Pairing of 14 active neutrons in the orbits above ¹⁰⁰Sn: quasi-spin bounds

Above a frozen core, the model keeps five levels (d5/2, g7/2, s1/2, d3/2, h11/2) at ε = 0, 0.2, 2.4, 2.6, 3 MeV, with room for Ω = 3, 4, 1, 2, 6 time-reversed pairs. All 14 neutrons are paired (seniority 0). With p_j pairs in level j, and S₊ = Σ S_j₊ creating a pair in any state,
H = 0.4 p₂ + 4.8 p₃ + 5.2 p₄ + 6 p₅ − G S₊S₋, G = 0.2 MeV.
Bound the lowest energy E in this sector.

Bounds are rounded outwards (lower ones down, upper ones up), and the terms that go into them to the safe side. Gaps come from the printed numbers, unless stated otherwise.

The levels are quasi-spins 3/2, 2, 1/2, 1, 3, with S_j₊S_j₋ = p_j(Ω_j − p_j + 1). The Fermi sea p = (3, 4, 0, 0, 0) gives E ≤ 1.6 − 0.2·(3·1 + 4·1) = 0.2. The total quasi-spin is ≤ 8, so its Casimir gives S₊S₋ ≤ 7·10 = 70 and E ≥ 1.6 − 0.2·70 = −12.4. The state φ that attains 70 fills each level to 7/16, and has energy (7/16)·52.8 − 14 ≤ 9.100.

Cauchy–Schwarz. With weights w = 0.242, 0.342, 0.057, 0.103, 0.256 of sum 1, S₊S₋ ≤ Σ S_j₊S_j₋/w_j, so H ≥ Σ f_j(p_j) with convex f_j:
f₁ = −(0.2/0.242) p(4 − p), increments −2.479, −0.826, 0.826
f₂ = 0.4 p − (0.2/0.342) p(5 − p), increments −1.939, −0.770, 0.400, 1.570
f₃ = 4.8 p − (0.2/0.057) p(2 − p), increments 1.291
f₄ = 5.2 p − (0.2/0.103) p(3 − p), increments 1.317, 5.200
f₅ = 6 p − (0.2/0.256) p(7 − p), increments 1.313, 2.875, 4.438, 6.000, 7.563, 9.125
The 7 smallest increments end at 1.291 (next: 1.313) and give p = (3, 3, 1, 0, 0), so E ≥ −2.4794 − 2.3088 + 1.2912 + 0 + 0 ≥ −3.497.

Barta. No off-diagonal element of H is positive, so E is at least the least local energy Hψ/ψ of any ψ > 0. With the amplitude Π x_j^p_j on each placement of the 7 pairs, Hψ/ψ = Σ 2ε_j p_j − G[7 + (Σ p_j/x_j)(Σ (Ω_j − p_j) x_j)]. For x = 1, 1, 0.288, 0.272, 0.244, the five lowest of the 105 fillings p and the highest are
(3, 4, 0, 0, 0): 1.6 − 0.2·(7 + 7·2.296) ≥ −3.015
(0, 0, 1, 2, 4): 39.2 − 0.2·(7 + 27.2187·7.488) ≥ −2.963
(0, 0, 1, 1, 5): 40 − 0.2·(7 + 27.6405·7.516) ≥ −2.950
(0, 0, 0, 2, 5): 40.4 − 0.2·(7 + 27.8448·7.532) ≥ −2.946
(0, 0, 1, 0, 6): 40.8 − 0.2·(7 + 28.0624·7.544) ≥ −2.941
(0, 4, 0, 0, 3): 19.6 − 0.2·(7 + 16.2951·4.564) ≥ 3.325
So E ≥ −3.015.

Pair vibrations (RPA). Close the lowest two levels, with seven pairs and energy 1.6. Let b = S_j₋/√Ω_j above and S_j₊/√Ω_j below. Then b†b is at most the number of excitations and [b, b†] ≤ 1, so Bogoliubov's sum of squares for true bosons, if stable, still bounds H from below. Give the bosons the coupling 0.167, and bound the other 0.033 of G by the Casimir. The modes solve
3/z + 4/(z − 0.4) + 1/(4.8 − z) + 2/(5.2 − z) + 6/(6 − z) = 1/0.167.
At z = 2.5157 the left side is at most 1.192512 + 1.890628 + 0.437771 + 0.745074 + 1.722011 < 1/0.167, so this chemical potential is stable, and the roots below that are ≤ 0.1483 and 2.5157. Their shifts from the closed levels give the zero-point energy, so E ≥ 1.6 − (0.1483 − 0) − (2.5157 − 0.4) − 0.033·70 ≥ −2.974.

Two-level pieces. Write H as a sum of four pieces, each with one step of the spectrum and a share of G, so that E is at least the sum of their minima. With q pairs above level k, a piece is tridiagonal in q, for two quasi-spins that Perron–Frobenius makes maximal.
k | piece | quasi-spins | q | lowest ≥
1 | 0.4 q − 0.0002 S₊S₋ | 3/2, 13/2 | 4 to 7 | 1.5913
2 | 4.4 q − 0.1814 S₊S₋ | 7/2, 9/2 | 0 to 7 | −2.5142
3 | 0.4 q − 0.0134 S₊S₋ | 4, 4 | 0 to 7 | −0.2715
4 | 0.8 q − 0.005 S₊S₋ | 5, 3 | 0 to 6 | −0.1456
Piece 1 has diagonal (1.5914, 1.9902, 2.3898, 2.7902) and off-diagonal −0.0002·(√135, √192, √147). Shifted by −1.5913, its pivots are 0.000100, 0.345, 0.798, 1.2 > 0.
Piece 2 has diagonal (−1.2698, 0.5906, 3.1766, 6.4882, 10.5254, 15.2882, 20.7766, 26.9906) and off-diagonal −0.1814·(√63, √192, √315, √384, √375, √288, √147). Shifted by 2.5142, its pivots are 1.24, 1.44, 1.30, 1.03, 0.754, 1.43, 16.7, 29 > 0.
Piece 4 has diagonal (−0.14, 0.62, 1.4, 2.2, 3.02, 3.86, 4.72) and off-diagonal −0.005·(√168, √300, √360, √336, √240, √108). Shifted by 0.1456, its pivots are 0.00560, 0.0156, 1.06, 2.34, 3.16, 4.00, 4.9 > 0.
Summing all four, E ≥ −1.340.

The projected BCS state (S₁₊ + 0.91 S₂₊ + 0.11 S₃₊ + 0.097 S₄₊ + 0.081 S₅₊)⁷|0⟩/7! has a squared norm of about 0.757, the t⁷ coefficient of (1 + t)³ (1 + 0.8281 t)⁴ (1 + 0.0121 t) (1 + 0.009409 t)² (1 + 0.006561 t)⁶. It has ⟨p⟩ ≈ 2.84, 3.74, 0.0709, 0.111, 0.235 and, from unrounded values, Σ 2ε_j⟨p_j⟩ ≤ 3.82314 and ⟨S₊S₋⟩ ≥ 23.14674, so E ≤ 3.82314 − 0.2·23.14674 ≤ −0.8062. Barta's least and greatest local energies Hψ/ψ for a converged ψ > 0 (105 components, 20 ms) give −0.8676 ≤ E ≤ −0.8675, with ⟨p⟩ ≈ 2.83, 3.73, 0.0723, 0.120, 0.255. That upper bound is a gain of 1.0675 MeV on the sea, of which this projected state misses 5.7%.

The column G = 0.2 gives the gap from each lower bound above to −0.8675, as a share of that gain. The other two use their own gains, and retuned, unrounded bounds.
method | G = 0.05 | G = 0.2 | G = 0.8 | time
Casimir | 9286% | 1080% | 61% | <1 ms
Cauchy–Schwarz | 1136% | 246% | 58% | 70 ms
Barta | 514% | 201% | 5.1% | 30 ms
bosons | 2.6% | 197% | 31% | 0.1 s
two-level pieces | 28% | 44% | 1.1% | 0.1 s